Building the Kantorovich potential of five electrons on 10 sites of a square lattice

A finite lattice model has five electrons, at most two per site. The sites are A (0,0), B (1,0), C (0,1), D (1,1), E (1,2), F (2,2), G (1,3), H (1,4), J (1,5), K (2,5):

  A B
  C D
    E F
    G
    H
    J K

The gate-screened pair energy 200(1/r − 1/√(r² + 9)) is rounded to w = 137, 81, 45, 36, 22, 20, 17, 10, 9, 8, 6, 5, 5 at squared distances r² = 1, 2, 4, 5, 8, 9, 10, 16, 17, 20, 25, 26, 29. A pair on one site has w = 270. The mean occupations are ρ = A 0.6, B 0.3, C 0.6, D 0.4, E 0.6, F 0.2, G 0.6, H 0.6, J 0.6, K 0.5. A plan is a mixture of configurations (lists of occupied sites) with these means, and V is the least mean repulsion of any plan. No quantum state with these occupations has less.

The pair energies are
    A   B   C   D   E   F   G   H   J   K
A 270 137 137  81  36  22  17   9   5   5
B     270  81 137  45  36  20  10   6   5
C         270 137  81  36  36  17   9   8
D             270 137  81  45  20  10   9
E                 270 137 137  45  20  17
F                     270  81  36  17  20
G                         270 137  45  36
H                             270 137  81
J                                 270 137
K                                     270

Given any potential u on the sites, call a configuration's repulsion minus its sum of u its net energy. If c is the lowest of the 1452 net energies, averaging gives V ≥ c + Σ u_i ρ_i. Start from the potential of ρ less the one unit of charge nearest the site (its own first), rounded: u = A 148, B 148, C 204, D 238, E 241, F 152, G 227, H 211, J 153, K 111. The lowest is BCEHK, with c = 390 − 148 − 204 − 241 − 211 − 111 = −525, so V ≥ −525 + 935.9 = 410.9.

If every lowest configuration has at most k electrons in a set S, but ρ(S) > k, raising u on S by δ gains δ(ρ(S) − k), until a fuller configuration ties. Each step scans many sets for an S with a large gain. It lists the configurations that are lowest, then one that ties with them soonest and its present net energy.
1. S = ACEGJK has ρ = 3.5 but gets 3 from BCEHK. BCEGJ has 4 there, at 480 − 148 − 204 − 241 − 227 − 153 = −493, so δ = 32. Now u = (180, 148, 236, 238, 273, 152, 259, 211, 185, 143), c = −621, V ≥ 426.9.
2. S = AEFGH has ρ = 2.6 but gets 2 from BCEGJ, BCEHK. ACEGJ has 3 there, at 523 − 180 − 236 − 273 − 259 − 185 = −610, so δ = 11. Now u = (191, 148, 236, 238, 284, 163, 270, 222, 185, 143), c = −643, V ≥ 433.5.
3. S = CDEFGHJK has ρ = 4.1 but gets 4 from ACEGJ, ADFGJ, BCEGJ, BCEHK. CDGJK has 5 there, at 472 − 236 − 238 − 270 − 185 − 143 = −600, so δ = 43. Now u = (191, 148, 279, 281, 327, 206, 313, 265, 228, 186), c = −815, V ≥ 437.8.
4. S = HJ has ρ = 1.2 but gets 1 from ACEGJ, ADFGJ, BCEGJ, BCEHK, CDGJK. BCEHJ has 2 there, at 451 − 148 − 279 − 327 − 265 − 228 = −796, so δ = 19. Now u = (191, 148, 279, 281, 327, 206, 313, 284, 247, 186), c = −834, V ≥ 441.6.
5. S = GH has ρ = 1.2 but gets 1 from ACEGJ, ADFGJ, BCEGJ, BCEHJ, BCEHK, CDGJK. CDGHK has 2 there, at 526 − 279 − 281 − 313 − 284 − 186 = −817, so δ = 17. Now u = (191, 148, 279, 281, 327, 206, 330, 301, 247, 186), c = −851, V ≥ 445.
6. S = EFGHJK has ρ = 3.1 but gets 3 from ACEGJ, ADFGJ, BCEGJ, BCEHJ, BCEHK, CDGHK, CDGJK. CEGJK has 4 there, at 526 − 279 − 327 − 330 − 247 − 186 = −843, so δ = 8. Now u = (191, 148, 279, 281, 335, 214, 338, 309, 255, 194), c = −875, V ≥ 445.8.
7. S = AHJK has ρ = 2.3 but gets at most 2 from ACEGJ, ADFGJ, BCEGJ, BCEHJ, BCEHK, CDGHK, CDGJK, CEGJK. ACEHJ has 3 there, at 496 − 191 − 279 − 335 − 309 − 255 = −873, so δ = 2. Now u = (193, 148, 279, 281, 335, 214, 338, 311, 257, 196), c = −879, V ≥ 446.4.

The lowest configurations can now be mixed into ρ, and such a plan attains the bound:
probability | configuration | repulsion | sum of u
0.2 | ADFGJ | 81 + 22 + 17 + 5 + 81 + 45 + 10 + 81 + 17 + 45 = 404 | 1283
0.2 | ADGHK | 81 + 17 + 9 + 5 + 45 + 20 + 9 + 137 + 36 + 81 = 440 | 1319
0.2 | BCEHK | 81 + 45 + 10 + 5 + 81 + 17 + 8 + 45 + 17 + 81 = 390 | 1269
0.1 | ACEGJ | 137 + 36 + 17 + 5 + 81 + 36 + 9 + 137 + 20 + 45 = 523 | 1402
0.1 | ACEHJ | 137 + 36 + 9 + 5 + 81 + 17 + 9 + 45 + 20 + 137 = 496 | 1375
0.1 | BCEHJ | 81 + 45 + 10 + 6 + 81 + 17 + 9 + 45 + 20 + 137 = 451 | 1330
0.1 | CEGJK | 81 + 36 + 9 + 8 + 137 + 20 + 17 + 45 + 36 + 137 = 526 | 1405
Hence V = 0.2·404 + 0.2·440 + 0.2·390 + 0.1·523 + 0.1·496 + 0.1·451 + 0.1·526 = 446.4, which is 541.91 below the mean field, ½Σ_ij w_ij ρ_i ρ_j = 988.31. Relative to that 541.91, the gap was 6.6% initially, 2.4% after step 2, 0.89% after step 4 and 0.11% after step 6.

A state with this density exceeds V by its mean net energy above c. The next configurations are ACEHK (1 above), ADEHJ (2 above), BCEGJ (2 above), ACFGJ (3 above), ADEHK (3 above) and ADGJK (4 above). So any state with this density, quantum or classical, whose repulsion is at most 446.5 has at least 90% of its probability on the nine lowest ones.